Choosing moments to bound the energy of a C₁₃H₁₃ cation with one hexagon in the Hubbard model

The neutral parent is C₁₃H₁₃, with the SMILES [CH2]C(=C)C=Cc1c([CH2])cccc1[CH2]. Its 13 carbons, numbered in that order, have one π orbital each, and the 13 bonds are 1–2–3, 4–5–6–7–8, 9–10–11–12–13, 2–4, 6–12 and 7–9. The Hamiltonian is H = −t Σ hᵢⱼ + U Σ nᵢ↑nᵢ↓, where hᵢⱼ = Σσ (c†ᵢσ cⱼσ + h.c.) hops along a bond. Here t = 1 and U = 4, so energies are in units of t.

E₀ is the lowest energy of this finite lattice model with 12 π electrons. Which of 12 families of constraints raise a lower bound on it most?

Bounds are rounded outwards (lower ones down, upper ones up), and in the table of candidates, shares between 1.5% and 2% are rounded down. Unless stated otherwise, gaps and percentages come from the printed numbers.

The Hückel levels are ±2.303, ±1.848, ±1.414, ±1.303, ±0.765 and 0 (three times), so 12 free electrons leave an open shell, with two in the three orbitals at 0, at a total of −15.27. With the interaction, the best determinant found, which breaks spin symmetry with |n↑ − n↓| up to 0.88, gives E₀ ≤ −6.873, and a matrix-product state of bond dimension 200 gives E₀ ≤ −8.352. Their difference, 1.479, serves as the correlation energy.

A ground state makes the matrix ⟨A†B⟩ positive semidefinite for A, B in any list of operators, and has ⟨A†(Σnᵢ − 12)⟩ = 0, so the least ⟨H⟩ under these conditions is a lower bound. The first list has 1, cᵢσ, nᵢ, nᵢ↑nᵢ↓, cᵢ↑cᵢ↓, the spins Sᵢ and their adjoints. Averaging over spin rotations and the four permutations of the atoms that preserve H leaves 315 unknown moments, and the bound is −15.266, which up to rounding is no better than dropping the interaction. No state has the optimal moments found. They make atom 2 empty, single and double with probabilities p₀ = 0.000, p₁ = 1.000 and p₂ = 0.000, for which Cauchy–Schwarz limits √(⟨h₁₂⟩² + ⟨h₂₃⟩² + ⟨h₂₄⟩²) to √(8p₁)(√p₀ + √p₂) = 0.00, yet they have √(1.262² + 1.262² + 0.869²) = 1.99.

At atom 2 the equations of motion are
  [c₂↑, H] = −c₁↑ − c₃↑ − c₄↑ + 4n₂↓c₂↑,
  [n₂↓c₂↑, H] = 4n₂↓c₂↑ − (n₂↓c₁↑ − S⁻₂c₁↓ + c†₁↓c₂↑c₂↓) − (n₂↓c₃↑ − S⁻₂c₃↓ + c†₃↓c₂↑c₂↓) − (n₂↓c₄↑ − S⁻₂c₄↓ + c†₄↓c₂↑c₂↓).
They suggest some of these 12 candidates, each taken together with adjoints, spin-rotated images and i ↔ j:
- Hubbard operators: nᵢ↓cᵢ↑ on the 13 atoms
- bond hops: c†ᵢσ cⱼσ′ on the 13 bonds
- bond pairs: cᵢσ cⱼσ′ on the 13 bonds
- spin-dressed electrons: Sᶻᵢcⱼ↑ + S⁻ᵢcⱼ↓ on the 13 bonds
- charge-dressed electrons: nᵢcⱼ↑ on the 13 bonds
- pair-dressed holes: c†ⱼ↓cᵢ↑cᵢ↓ on the 13 bonds
- spin-3/2 operators: S⁺ᵢcⱼ↓ on the 13 bonds
- electron triples: cᵢ↑cᵢ↓cⱼ↑ on the 13 bonds
- distant spin dressings: Sᶻᵢcₖ↑ + S⁻ᵢcₖ↓ on the 17 pairs i, k two bonds apart
- distant pairs: cᵢσ cₖσ′ on the 17 pairs i, k two bonds apart
- two-site density matrices: ρ ⪰ 0 on the 13 bonds
- three-site density matrices: ρ ⪰ 0 on the 17 connected triples

Each round tries every candidate left. The table gives the share of the remaining gap that it closes, and the best is kept. A row ends when its family is kept, and too large means over 3500 moments. Nothing tried in round 6 reaches 2%, so we stop there. Figures for sets whose bounds aren't printed use unrounded values.

candidate | round 1 | round 2 | round 3 | round 4 | round 5 | round 6
Hubbard operators | 77%
bond hops | 72% | 4% | 6% | 1% | 0.1% | 0.2%
bond pairs | 35% | 0% | 0% | 0% | 1.5% | 1%
spin-dressed electrons | 0% | 46%
charge-dressed electrons | 46% | 11% | 10% | 11% | 7% | too large
pair-dressed holes | 44% | 3% | 6% | 6% | 12%
spin-3/2 operators | 0% | 0% | 10% | <0.1% | 0% | 0%
electron triples | 0% | 0% | 0% | <0.1% | 1% | 1%
distant spin dressings | 0% | 33% | 35%
distant pairs | 0% | 0% | 10% | 0% | 0% | 0%
two-site density matrices | 34% | 3% | 1.8% | 1.7% | 0% | 0%
three-site density matrices | 69% | 36% | 35% | 22%

round | added | moments | largest block | seconds for the kept set | E₀ ≥ | gap/correlation energy
1 | Hubbard operators | 440 | 18 | 0.2 | −9.911 | 105%
2 | spin-dressed electrons | 859 | 34 | 0.9 | −9.191 | 57%
3 | distant spin dressings | 1725 | 53 | 4.3 | −8.900 | 37%
4 | three-site density matrices | 2248 | 53 | 9.9 | −8.778 | 29%
5 | pair-dressed holes | 3033 | 69 | 17 | −8.725 | 25%

The spin-dressed electrons work together with the Hubbard operators: they raise the bound by under 0.001 in round 1, but by 0.720 in round 2. Once the Hubbard operators are in, the gain from bond hops falls from 4.947 to 0.066. Leaving one family out of the final set multiplies its gap by 2.3 (Hubbard operators), 1.83 (spin-dressed electrons), 1.30 (distant spin dressings), 1.39 (three-site density matrices) and 1.14 (pair-dressed holes).

Here are some uncertified moments of the optima found, beside the symmetry-averaged trial state's. Spin correlations are left out where the energy needn't fix them yet.

moment | round 1 | round 2 | round 5 | trial state
⟨n₁⟩ | 0.951 | 0.955 | 0.964 | 0.968
⟨n₂⟩ | 0.892 | 0.916 | 0.944 | 0.946
⟨n₄⟩ | 0.907 | 0.919 | 0.914 | 0.866
⟨n₅⟩ | 0.920 | 0.916 | 0.908 | 0.881
⟨n₆⟩ | 0.898 | 0.894 | 0.873 | 0.809
⟨n₁↑n₁↓⟩ | 0.029 | 0.040 | 0.045 | 0.046
⟨n₂↑n₂↓⟩ | 0.096 | 0.091 | 0.109 | 0.110
⟨n₄↑n₄↓⟩ | 0.054 | 0.068 | 0.076 | 0.071
⟨n₅↑n₅↓⟩ | 0.065 | 0.074 | 0.081 | 0.085
⟨n₆↑n₆↓⟩ | 0.067 | 0.079 | 0.086 | 0.081
⟨h₁₂⟩ | 1.061 | 0.988 | 0.947 | 0.956
⟨h₂₄⟩ | 0.873 | 0.859 | 0.861 | 0.806
⟨h₄₅⟩ | 1.127 | 1.117 | 1.125 | 1.165
⟨h₅₆⟩ | 0.964 | 0.966 | 0.977 | 0.990
⟨h₆₇⟩ | 0.837 | 0.821 | 0.842 | 0.811
⟨S₁·S₂⟩ | – | −0.326 | −0.290 | −0.302
⟨S₂·S₄⟩ | – | −0.249 | −0.190 | −0.157
⟨S₄·S₅⟩ | – | −0.380 | −0.337 | −0.323
⟨S₅·S₆⟩ | – | −0.291 | −0.228 | −0.190

The mean occupations per one-electron orbital, each rounded on its own, are:

level | round 1 | round 2 | round 5 | trial state
−2.303 | 1.901 | 1.873 | 1.863 | 1.858
−1.848 | 1.855 | 1.820 | 1.818 | 1.816
−1.414 | 1.770 | 1.763 | 1.760 | 1.759
−1.303 | 1.735 | 1.764 | 1.771 | 1.771
−0.765 | 1.506 | 1.586 | 1.591 | 1.568
0.000 | 0.867 | 0.813 | 0.807 | 0.785
0.765 | 0.300 | 0.261 | 0.214 | 0.232
1.303 | 0.152 | 0.154 | 0.154 | 0.189
1.414 | 0.141 | 0.132 | 0.138 | 0.179
1.848 | 0.040 | 0.115 | 0.151 | 0.158
2.303 | 0.001 | 0.092 | 0.120 | 0.114

With the multipliers checked in interval arithmetic, the families kept give −8.725 ≤ E₀ ≤ −8.352. For other values of U, here is the bracket with the first list and Hubbard operators, and the share of it that one more family closes.

U | 1 | 2 | 8 | 16
E₀ ≤ | −12.896 | −10.995 | −5.790 | −4.109
E₀ ≥ | −13.384 | −11.916 | −7.819 | −6.216
bond hops | 4% | 4% | 2% | 1%
bond pairs | 0% | 0% | 0% | 0%
spin-dressed electrons | 54% | 50% | 46% | 49%
charge-dressed electrons | 8% | 10% | 15% | 30%
pair-dressed holes | 8% | 5% | 3% | 2%
spin-3/2 operators | 0% | 0% | 0% | 0%
electron triples | 0% | 0% | 0% | 0%
distant spin dressings | 47% | 41% | 29% | 28%
distant pairs | 0% | 0% | 0% | 0%
two-site density matrices | 1% | 0.4% | 21% | 48%
three-site density matrices | 28% | 29% | 51% | 69%